Ising model on the star lattice: how to share the energy among clusters

The infinite star lattice has sites (0,−5), (−5,0), (5,0), (3,1), (1,3), (0,5), repeated with periods (4,4) and (−4,8), with metric R² = x² + xy + y². Each site has a spin σ = ±1, and H = Σ J σᵢσⱼ − Σ h σᵢ, counting each pair once, with couplings labelled by symmetry class.

class | R² | example | pairs per site
1 | 3 | (5,0) to (3,1) | 1
2 | 4 | (3,1) to (1,3) | 1/2
3 | 13 | (5,0) to (1,3) | 2
4 | 25 | (5,0) to (0,5) | 1

Bound the ground-state energy per site, E₀, for (J₁, J₂, J₃, J₄, h) = (5, 2, 1, 1, 3), (5, 1, 3, 2, 2) and (6, 1, −1, −1, 10).

Lower bounds given as decimals are rounded down. Gaps come from the printed bounds.

With spatial averages M = ⟨σ⟩ and C = ⟨σᵢσⱼ⟩, the energy per site is E = J₁C₁ + (1/2)J₂C₂ + 2J₃C₃ + J₄C₄ − hM. If a cluster's energy ε averages to E over its symmetry images, then E₀ ≥ min ε. Equal shares divide each coefficient by the number of such terms in the cluster. Optimized shares, from a linear program, move weight between terms that are congruent under the lattice's symmetries. Consistent marginals also allow differences of congruent products that are not in H, which average to zero too. Every bound is checked exactly on all states. The clusters need not be nested, and a site's letter also stands for its value.

sites | cluster | terms in M, C₁, C₂, C₃, C₄ | states up to symmetry
4 | a (5,0), b (3,1), c (1,3), d (0,5) | 4, 2, 1, 2, 1 | 10
6 | a (4,−1), b (5,0), c (3,1), d (1,3), e (−1,4), f (0,5) | 6, 6, 1, 4, 2 | 24
7 | a (4,−1), b (9,−1), c (5,0), d (7,0), e (3,1), f (1,3), g (−1,4) | 7, 5, 2, 6, 2 | 72
10 | a (4,−3), b (4,−1), c (5,0), d (7,0), e (3,1), f (1,3), g (−3,4), k (−1,4), l (0,5), m (0,7) | 10, 6, 5, 12, 2 | 288
12 | a (1,−4), b (3,−4), c (−1,−3), d (4,−3), e (−3,−1), f (4,−1), g (−4,1), k (3,1), l (−4,3), m (1,3), o (−3,4), p (−1,4) | 12, 6, 6, 12, 6 | 382

The 6-site cluster can be checked by hand. The table below lists its states up to symmetry, with their sums of the terms in M, C₁, C₂, C₃, C₄, and their energies.
For (5, 2, 1, 1, 3), equal shares for (M, C₁, C₂, C₃, C₄) are (−1/2, 5/6, 1, 1/2, 1/2), which gives ε₁ ≥ −11/3. Adding (1/8)(a + b + e + f) − (1/4)(c + d) − (1/3)(ab + ef) + (1/6)(ac + bc + de + df), which averages to 0, gives ε₁′ ≥ −3.
For (5, 1, 3, 2, 2), equal shares are (−1/3, 5/6, 1/2, 3/2, 1), which gives ε₂ ≥ −35/6. Adding (1/12)(a + b + e + f) − (1/6)(c + d) + (1/6)(ab + ef) − (1/12)(ac + bc + de + df), which averages to 0, gives ε₂′ ≥ −9/2.
For (6, 1, −1, −1, 10), equal shares are (−5/3, 1, 1/2, −1/2, −1/2), which gives ε₃ ≥ −41/6. Adding (1/6)(a + b + e + f) − (1/3)(c + d), which averages to 0, gives ε₃′ ≥ −13/2.

abcdef | sums of its terms | 6ε₁ | 4ε₁′ | 6ε₂ | 2ε₂′ | 6ε₃ | 2ε₃′
++++++ | 6, 6, 1, 4, 2 | 36 | 24 | 69 | 23 | −39 | −13
+++++− | 4, 2, 1, 2, 0 | 10 | 7 | 23 | 7 | −31 | −11
++++−− | 2, 2, 1, 0, −2 | 4 | −2 | −3 | −1 | 1 | −1
+++−++ | 4, 2, −1, 0, 2 | −2 | −2 | 11 | 5 | −37 | −11
+++−+− | 2, 2, −1, −2, 0 | −8 | −3 | −15 | −5 | −5 | −1
+++−−− | 0, 6, −1, −4, −2 | 6 | 4 | −21 | −7 | 51 | 17
++−++− | 2, −2, −1, 2, 0 | −16 | −11 | 1 | 1 | −41 | −13
++−+−− | 0, −2, −1, 4, −2 | −10 | −12 | 11 | 5 | −21 | −7
++−−++ | 2, −2, 1, −4, 2 | −16 | −12 | −35 | −9 | −23 | −5
++−−+− | 0, −2, 1, −2, 0 | −10 | −5 | −25 | −7 | −3 | 1
++−−−− | −2, 2, 1, 0, −2 | 16 | 10 | 5 | 3 | 41 | 15
+−+++− | 2, −2, 1, 0, 2 | −4 | −2 | 1 | −1 | −35 | −13
+−++−+ | 2, −2, 1, 0, −2 | −16 | −10 | −23 | −9 | −23 | −9
+−++−− | 0, −2, 1, −2, 0 | −10 | −11 | −25 | −9 | −3 | −3
+−+−+− | 0, −2, −1, 0, 2 | −10 | −4 | −1 | −1 | −21 | −7
+−+−−+ | 0, −2, −1, 0, −2 | −22 | −12 | −25 | −9 | −9 | −3
+−+−−− | −2, 2, −1, −2, 0 | 4 | 3 | −7 | −3 | 35 | 11
+−−+−− | −2, −2, −1, 2, 0 | −4 | −5 | 9 | 3 | −1 | −1
+−−−+− | −2, −2, 1, 0, 2 | 8 | 10 | 9 | 3 | 5 | 3
+−−−−+ | −2, −2, 1, 0, −2 | −4 | 2 | −15 | −5 | 17 | 7
+−−−−− | −4, 2, 1, 2, 0 | 34 | 25 | 39 | 13 | 49 | 17
−−++−− | −2, −2, 1, −4, 2 | −4 | −12 | −27 | −9 | 17 | 3
−−+−−− | −4, 2, −1, 0, 2 | 22 | 10 | 27 | 9 | 43 | 13
−−−−−− | −6, 6, 1, 4, 2 | 72 | 48 | 93 | 31 | 81 | 27

For (5, 2, 1, 1, 3), take σ = −1 only at (3,−4), (−1,−3), (4,−1), (7,0), (−4,1), (1,3), (−3,4), (0,5), (5,7), with periods (12,0), (0,12) (18-site cell). Its moments (M, C₁, C₂, C₃, C₄) are (0, −1/3, −1, 1/3, −1), so E₀ ≤ −3. The table gives a lowest state of each cluster under equal shares, and its lower bounds. Gaps, in brackets, are relative to the ordering energy (a uniformly random configuration’s energy minus this one’s), 3. Consistent marginals gain nothing over optimized shares on these clusters. An entry “same” repeats the bound to its left.

sites | lowest state | equal | optimized
4 | +−+− | −5 (67%) | same
6 | +−+−−+ | −11/3 (22%) | −3
7 | −++−+−+ | −100/21 (59%) | −3
10 | ++−++−+−++ | −61/15 (36%) | −3
12 | ++−−++−−++−− | −5 (67%) | same

So E₀ = −3. On 6 sites equal shares pick +−+−−+, which, averaged over the cluster's symmetries, gives ⟨ac⟩ = 0 but ⟨ab⟩ = −1, although these are congruent.

For (5, 1, 3, 2, 2), take σ = −1 only where y ≡ 0 mod 2 (6-site cell). Its moments are (1/3, −1/3, 1, −1/3, −1/3), so E₀ ≤ −9/2. Gaps, in brackets, are relative to the ordering energy, 9/2. Consistent marginals gain nothing over optimized shares on these clusters.

sites | lowest state | equal | optimized
4 | +−−+ | −17/2 (89%) | same
6 | ++−−++ | −35/6 (30%) | −9/2
7 | ++−−++− | −95/14 (51%) | −9/2
10 | ++−+−+−−++ | −179/30 (33%) | −9/2
12 | ++−−−−++++−− | −17/2 (89%) | same

So E₀ = −9/2.

For (6, 1, −1, −1, 10), take σ = −1 only where x + y ≡ 3 mod 4 (6-site cell). Its moments are (1/3, −1/3, −1/3, 1/3, 1/3), so E₀ ≤ −13/2. Gaps, in brackets, are relative to the ordering energy, 13/2. Consistent marginals gain nothing over optimized shares on these clusters.

sites | lowest state | equal | optimized
4 | +−+− | −15/2 (15%) | same
6 | ++−++− | −41/6 (5.1%) | −13/2
7 | +++−−++ | −7.653 (18%) | −13/2
10 | ++−+++++−+ | −287/30 (47%) | −13/2
12 | +−−++−−++−−+ | −15/2 (15%) | same

So E₀ = −13/2. On 6 sites equal shares pick ++−++−, which gives ⟨c⟩ = 0 but ⟨a⟩ = 1/2.

The linear programs for the two largest clusters took 0.1 s on 10 sites and 0.1 s on 12 sites.